Two-electron density-matrix bounds for H₂SiCl⁻ with Si–Cl at 3.3 Å, (6e, 6o)

The model geometry is Cs, with these bond lengths in Å: Si–Cl 2.25; each Si–H 1.55. Angles: H1–Si–H2 91°, H1–Si–Cl 96°. From there Si–Cl is set to 3.3 Å, the pieces moving rigidly. H is the Coulomb Hamiltonian of 6 electrons in the 6 natural orbitals of a ¹A′ CASSCF/cc-pVDZ solution, with 14 inner orbitals (11 a′, 3 a″) kept full. This finite model is defined by its integrals in double precision, and its lower bounds say nothing about the continuum.

Orbitals (Cs labels; main atomic weights; outer means beyond the valence shells):
1 (a′): on Cl; Cl 3p 75%, Cl 3s 17%
2 (a′): σ(Si–H); H 1s 50%, Si 3p 45%
3 (a″): σ(Si–H); H 1s 60%, Si 3p 39%
4 (a′): σ*(Si–H); H 1s 43%, Si 3p 34%
5 (a″): σ*(Si–H); Si 3p 55%, H 1s 39%
6 (a′): partly outer

The determinant Φ with occupations |222000⟩ lies at −749.5939 hartree. E is H's lowest singlet eigenvalue, in millihartree (mEh) from there, and −E will be called the correlation energy. How closely does each positivity condition bound E, and what does it forbid?

Energy bounds are rounded outwards (lower ones down, upper ones up). The gaps and percentages that follow come from the printed numbers, and are rounded down where marked ≥.

⟨H⟩ is linear in the one- and two-electron density matrices (the moments), so its minimum under conditions that every state obeys is a lower bound, here certified in interval arithmetic. The minimizing moments are called the optimum. With annihilators a, occupations n = a†a and their total N, ⟨B†B⟩ ≥ 0 for any linear combination B of monomials aa (D), a†a† (Q) or a†a (G). For aaa (T1) or a†aa (T2), the three-electron terms cancel in ⟨B†B + BB†⟩ ≥ 0. The moments are spin-invariant, and obey the sum rules ⟨X(N − 6)⟩ = ⟨XS_z⟩ = 0 for X = 1 or a†a. So the 6 electrons form 6 singlet and 9 triplet pairs, as do the 6 holes. The 204 distinct moments fill blocks of these sizes.
operators | A′ | A″
D, Q, spin 0 | 13 | 8
D, Q, spin 1 | 7 | 8
G, spin 0 | 20 | 16
G, spin 1 | 20 | 16
T1, spin 1/2 | 36 | 34
T1, spin 3/2 | 8 | 12
T2, spin 1/2 | 112 | 104
T2, spin 3/2 | 44 | 46

H couples Φ by V = 123 mEh to a function with occupations |211110⟩ that lies Δ = 1544 above it, so those two alone reach about Δ/2 − √(V² + Δ²/4) = −9.7. Full CI (95 ¹A′ functions) gives a state Ψ with the leading weights |222000⟩ 0.971, |211110⟩ 0.010, |022002⟩ 0.0055, |220020⟩ 0.0045, |202200⟩ 0.0031, |220200⟩ 0.0030 and occupations 1.988, 1.980, 1.974, 0.023, 0.023, 0.012. Ψ proves E ≤ −37.5379 and is numerically exact, so a lower bound's gap to that is its own slack. Among cheaper upper bounds, CISD (31 functions) gives −36.85, CISDT (64 functions) gives −36.87 and CISDTQ (89 functions) gives −37.5348.

In the ladder, Pauli caps each spin orbital at one electron. An eigenvalue is the least value of a condition's mean square over B with coefficients of norm 1, and the last column has those below −10⁻⁵ of the next two conditions, at each optimum.
conditions | E ≥ | gap | gap over −E | seconds | eigenvalues
D | −1480 | 1442.4621 | 3843% | 0.05 | Q −2.0, G −6.0
D+Pauli | −1164 | 1126.4621 | 3001% | 0.05 | Q −1.0, G −1.6
DQ | −53.96 | 16.4221 | 44% | 0.08 | G −0.14, T1 −0.028
DG | −38.445 | 0.9071 | 2.4% | 0.1 | Q −0.013, T1 −0.0097
DQG | −38.206 | 0.6681 | 1.8% | 0.2 | T1 −0.0017, T2 −0.0028
DQG+T1 | −37.5622 | 0.0243 | 0.065% | 0.3 | T2 −0.00007
DQG+T2 | −37.5386 | 0.0007 | 0.0019% | 0.8 | –
DQG+T1+T2 | −37.5385 | 0.0006 | 0.0016% | 1.0 | –

D alone lets orbital 2 [σ(Si–H)] hold 2.99 electrons, and Pauli closes 22% of the D gap.

The D+Pauli optimum violates Q, for example on orbital 1 [on Cl]. For B = a†₁↑a†₁↓, B†B = (1−n₁↑)(1−n₁↓) = 1 − n₁↑ − n₁↓ + n₁↑n₁↓ has the mean 0.006 in Ψ, but −0.911 in that optimum. In all, Q closes 99% of the D+Pauli gap. Imposing this inequality alone gives E ≥ −781, or 35% of the gain from Q.

The DQ optimum violates G, for example on orbital 1 [on Cl]. For B = a†₁↑a₁↓, B†B = (1−n₁↑)n₁↓ = n₁↓ − n₁↑n₁↓ has the rounded mean 0.000 in Ψ, but −0.009 in that optimum. In all, G closes 96% of the DQ gap. Imposing this inequality alone gives E ≥ −49.56, or 28% of the gain from G.

The DG optimum violates Q, for example on orbitals 3 [σ(Si–H)] and 4, 5 [σ*(Si–H)]. Take B₁ = a†₄↑a†₄↓, B₂ = a†₅↑a†₅↓ and B₃ = a†₃↑a†₃↓.
rounded mean of | Ψ | DG
B₁†B₁ = (1−n₄↑)(1−n₄↓) = 1 − n₄↑ − n₄↓ + n₄↑n₄↓ | 0.9830 | 0.9849
B₂†B₂ = (1−n₅↑)(1−n₅↓) = 1 − n₅↑ − n₅↓ + n₅↑n₅↓ | 0.9836 | 0.9846
B₃†B₃ = (1−n₃↑)(1−n₃↓) = 1 − n₃↑ − n₃↓ + n₃↑n₃↓ | 0.0077 | 0.0061
B₁†B₂ = a₄↓a₄↑a†₅↑a†₅↓ = a†₅↑a†₅↓a₄↓a₄↑ | 0.0059 | 0.0068
B₁†B₃ = a₄↓a₄↑a†₃↑a†₃↓ = a†₃↑a†₃↓a₄↓a₄↑ | −0.0546 | −0.0526
B₂†B₃ = a₅↓a₅↑a†₃↑a†₃↓ = a†₃↑a†₃↓a₅↓a₅↑ | −0.0670 | −0.0830
For B = B₁ + B₂ + 12B₃, the last column gives ⟨B†B⟩ = 0.9849 + 0.9846 + 144×0.0061 + 2×0.0068 − 24×0.0526 − 24×0.0830 = −0.3929, against 0.1688 in Ψ. In all, Q closes 26% of the DG gap. Imposing this 3×3 block alone gives E ≥ −38.357, or 37% of the gain from Q. All of Q on these 3 orbitals gives E ≥ −38.336, or 46% of that gain.

The DQG optimum violates T1, for example on orbitals 3 [σ(Si–H)] and 4, 5 [σ*(Si–H)]. Take B₁ = a₄↓a₄↑a₃↑ and B₂ = a₅↓a₅↑a₃↑ (braces are anticommutators).
rounded mean of | Ψ | DQG
{B₁†, B₁} = n₃↑n₄↑n₄↓ + (1−n₃↑)(1−n₄↑)(1−n₄↓) = 1 − n₃↑ − n₄↑ − n₄↓ + n₃↑n₄↑ + n₃↑n₄↓ + n₄↑n₄↓ | 0.0077 | 0.0097
{B₂†, B₂} = n₃↑n₅↑n₅↓ + (1−n₃↑)(1−n₅↑)(1−n₅↓) | 0.0046 | 0.0034
{B₁†, B₂} = [n₃↑ + (1−n₃↑)]a†₄↑a†₄↓a₅↓a₅↑ = a†₄↑a†₄↓a₅↓a₅↑ | 0.0059 | 0.0069
In the last column the cross term's size exceeds the Cauchy–Schwarz limit √(0.0097×0.0034) = 0.0057. For B = B₁ − 2B₂, ⟨B†B + BB†⟩ = 0.0097 + 4×0.0034 − 4×0.0069 = −0.0043, against 0.0025 in Ψ. In all, T1 closes 96% of the DQG gap. Imposing this 2×2 block alone gives E ≥ −38.127, or 12% of the gain from T1. All of T1 on these 3 orbitals gives E ≥ −38.127, or 12% of that gain.

The DQG optimum violates T2, for example on orbitals 2, 3 [σ(Si–H)] and 4, 5 [σ*(Si–H)]. Take B₁ = a†₂↓a₄↓a₃↑ and B₂ = a†₃↓a₅↓a₃↑.
rounded mean of | Ψ | DQG
{B₁†, B₁} = (1−n₂↓)n₃↑n₄↓ + n₂↓(1−n₃↑)(1−n₄↓) = n₂↓ − n₂↓n₃↑ − n₂↓n₄↓ + n₃↑n₄↓ | 0.0077 | 0.0096
{B₂†, B₂} = n₃↑(1−n₃↓)n₅↓ + (1−n₃↑)n₃↓(1−n₅↓) | 0.0049 | 0.0031
{B₁†, B₂} = −[n₃↑ + (1−n₃↑)]a†₃↓a†₄↓a₅↓a₂↓ = −a†₃↓a†₄↓a₅↓a₂↓ | 0.0061 | 0.0067
In the last column the cross term's size exceeds the Cauchy–Schwarz limit √(0.0096×0.0031) = 0.0055. For B = B₁ − 2B₂, ⟨B†B + BB†⟩ = 0.0096 + 4×0.0031 − 4×0.0067 = −0.0048, against 0.0029 in Ψ. In all, T2 closes 99.9% of the DQG gap. Imposing this 2×2 block alone gives E ≥ −38.081, or 19% of the gain from T2. All of T2 on these 4 orbitals gives E ≥ −37.806, or 60% of that gain.

T2 closes 98% of the DQG+T1 gap. Its eigenvalue −0.00007 at that optimum belongs to B = 0.42 n₆↓a₆↑ − 0.27 a†₆↓a₆↑a₄↓ − 0.24 a†₃↑a₅↑a₂↑ − 0.23 a†₃↓a₅↑a₂↓ − 0.23 n₅↓a₄↑ + …

The optima's moments, here and above, are uncertified. In this selection, n with no arrow counts both spins, and S is an orbital's spin.
rounded mean of | Ψ | DQG+T1+T2 | DQG+T1 | DQG | DQ
n₁ | 1.988 | 1.988 | 1.988 | 1.987 | 1.980
n₂ | 1.980 | 1.980 | 1.980 | 1.978 | 1.980
n₃ | 1.974 | 1.974 | 1.974 | 1.975 | 1.980
n₄ | 0.023 | 0.023 | 0.023 | 0.023 | 0.020
n₅ | 0.023 | 0.023 | 0.023 | 0.024 | 0.020
n₆ | 0.012 | 0.012 | 0.012 | 0.012 | 0.020
a†₆↑a†₆↓a₁↓a₁↑ | −0.075 | −0.075 | −0.075 | −0.075 | −0.135
a†₅↑a†₅↓a₃↓a₃↑ | −0.067 | −0.067 | −0.067 | −0.080 | −0.087
a†₄↑a†₄↓a₂↓a₂↑ | −0.056 | −0.056 | −0.056 | −0.070 | −0.083
S₂·S₃ | −0.008 | −0.008 | −0.008 | −0.005 | −0.009
S₄·S₅ | −0.008 | −0.008 | −0.008 | −0.005 | −0.009

So −37.5385 ≤ E ≤ −37.5379. CISD provably holds at least 36.85/38.206 ≥ 96.4% of the correlation energy by DQG, and 36.85/37.5385 ≥ 98.1% by DQG+T1+T2.